Barta bounds for the 1sσ level of ClNa²⁷⁺ at R = 0.2

An electron in ℝ³ has H = −½Δ − 17/r_A − 11/r_B in atomic units, with A and B fixed 0.2 apart. With ξ = (r_A+r_B)/0.2 and η = (r_B−r_A)/0.2, 1sσ is f(ξ)g(η), where f has no node and g has no node. We enclose its energy E without any integral.

Bounds are rounded outwards (lower ones down, upper ones up). Gaps come from the printed bounds.

The atomic ψ = exp(−17r_A) has Hψ/ψ = −289/2 − 11/r_B, which has no floor. With both cusps, exp(−17r_A − 11r_B) has Hψ/ψ = −205 − 187cos θ, where AB subtends θ at the electron, so −392 ≤ E ≤ −18.

For E = −50p², 2r_Ar_B(H−E) acts on fg as the sum of
X = −(ξ²−1)∂² − 2ξ∂ + p²(ξ²−1) − 5.6ξ and Y = −(1−η²)∂² + 2η∂ + p²(1−η²) − 1.2η.
X's lowest eigenvalue α and Y's lowest β grow with p and cancel at 1sσ, so α + β ≥ 0 at some p proves E ≥ −50p². By Barta's inequality they lie within the ranges of Xf/f and Yg/g for positive trial functions.

From below, take p = 2.03, t = (ξ−1)/(ξ+1) in [0,1), and f = (ξ+1)^(0.38) e^(−2.03ξ)h(t). Then Xf/f has the term (4.06×1.38 − 5.6)ξ ≥ 0.0028, and the rest is −1.9228 − 0.1444t − [t(1−t)²h″ + (1 − 9.36t + 0.24t²)h′]/h. Put h = exp(∫v dt) with v = 0.02. That makes the rest
−1.9428 + 0.0424t − 0.004t² − 0.0004t³,
which runs from −1.9428 at t = 0 to −1.9048 at 1. Adding the ξ term's 0.0028, α ≥ −1.940.
Put g = exp(∫v dη) with v = 0.98 + 1.02η − 0.41η². Then Yg/g = 4.1209 − 1.2η − 4.1209η² − (1−η²)(1.9804 + 1.1792η + 0.2368η² − 0.8364η³ + 0.1681η⁴) + 2η(0.98 + 1.02η − 0.41η²)
= 2.1405 − 0.4192η − 0.3373η² + 1.1956η³ + 0.0687η⁴ − 0.8364η⁵ + 0.1681η⁶,
whose turning and end values are 2.1000 at η = −1, 1.9890 at −0.84, 2.2072 at −0.27, 1.9756 at 0.54, 2.0032 at 0.87 and 1.9800 at 1. So β ≥ 1.975, α + β ≥ 0.035, and E ≥ −50(2.03)² ≥ −206.1. Here and below, coefficients are shown rounded, but each step and value uses the exact ones.

From above, take p = 2, and f = (ξ+1)^(0.4) e^(−2ξ)h(t). Then Xf/f has the term (4×1.4 − 5.6)ξ = 0, and the rest is −2 − 0.16t − [t(1−t)²h″ + (1 − 9.2t + 0.2t²)h′]/h. Put h = exp(∫v dt) with v = 0.02. That makes the rest
−2.02 + 0.0236t − 0.0032t² − 0.0004t³,
which runs from −2.0200 at t = 0 to −2.0000 at 1. So α ≤ −2.000.
Put g = exp(∫v dη) with v = 1.13 + 0.75η − 0.29η². Then Yg/g = 4 − 1.2η − 4η² − (1−η²)(2.0269 + 1.115η − 0.0929η² − 0.435η³ + 0.0841η⁴) + 2η(1.13 + 0.75η − 0.29η²)
= 1.9731 − 0.055η − 0.3802η² + 0.97η³ − 0.177η⁴ − 0.435η⁵ + 0.0841η⁶,
whose turning and end values are 1.0200 at η = −1, 1.9748 at −0.06, 1.9436 at 0.39, 1.9947 at 0.89 and 1.9800 at 1. So β ≤ 1.995, α + β ≤ −0.005, and E ≤ −50(2)² ≤ −200.0.

At p = 2.03, α's floor −1.940 becomes −2.07 without the coefficient 0.02. At p = 2.03, β's floor 1.975 becomes 0.02 without the coefficient 0.98, −0.06 without the coefficient 1.02 and 1.28 without the coefficient −0.41. Without (ξ+1)^(0.38), Xf/f would fall like −1.54ξ and give no bound.

Tuning p and the polynomials in the two exponents, of the listed degrees in t and η, gives these bounds on E. It starts from a fit to the finite-difference results below. The slack is how far the floors lie under α and β at the true p.
degrees | lower | upper | gap/(−E) | slack under α, β | time
0, 0 | −557 | −139 | 206% | 0.1, 3 | 5 ms
0, 1 | −393 | −194 | 98% | 0.1, 2 | 30 ms
1, 2 | −216 | −199 | 8.4% | 0.0003, 0.3 | 80 ms
1, 3 | −204.2 | −201.2 | 1.5% | 0.0003, 0.03 | 80 ms
2, 4 | −203.5 | −202.1 | 0.69% | 4×10⁻⁶, 0.02 | 0.1 s
3, 6 | −202.702 | −202.607 | 0.047% | <10⁻⁶, 0.001 | 0.1 s
4, 8 | −202.665 | −202.638 | 0.013% | <10⁻⁶, 0.0003 | 90 ms

Finite differences, uncertified, give E ≈ −202.652 and α = −β ≈ −1.981. At degree 3, the best Yg/g touches its floor at −0.84 (weight 0.06), 0.53 (weight 0.61) and 1.00 (weight 0.33), the weights being the Lagrange multipliers of the search for the highest floor. As a distribution these have ⟨η⟩ = 0.60 and ⟨η²⟩ = 0.54, against the true 0.59 and 0.54.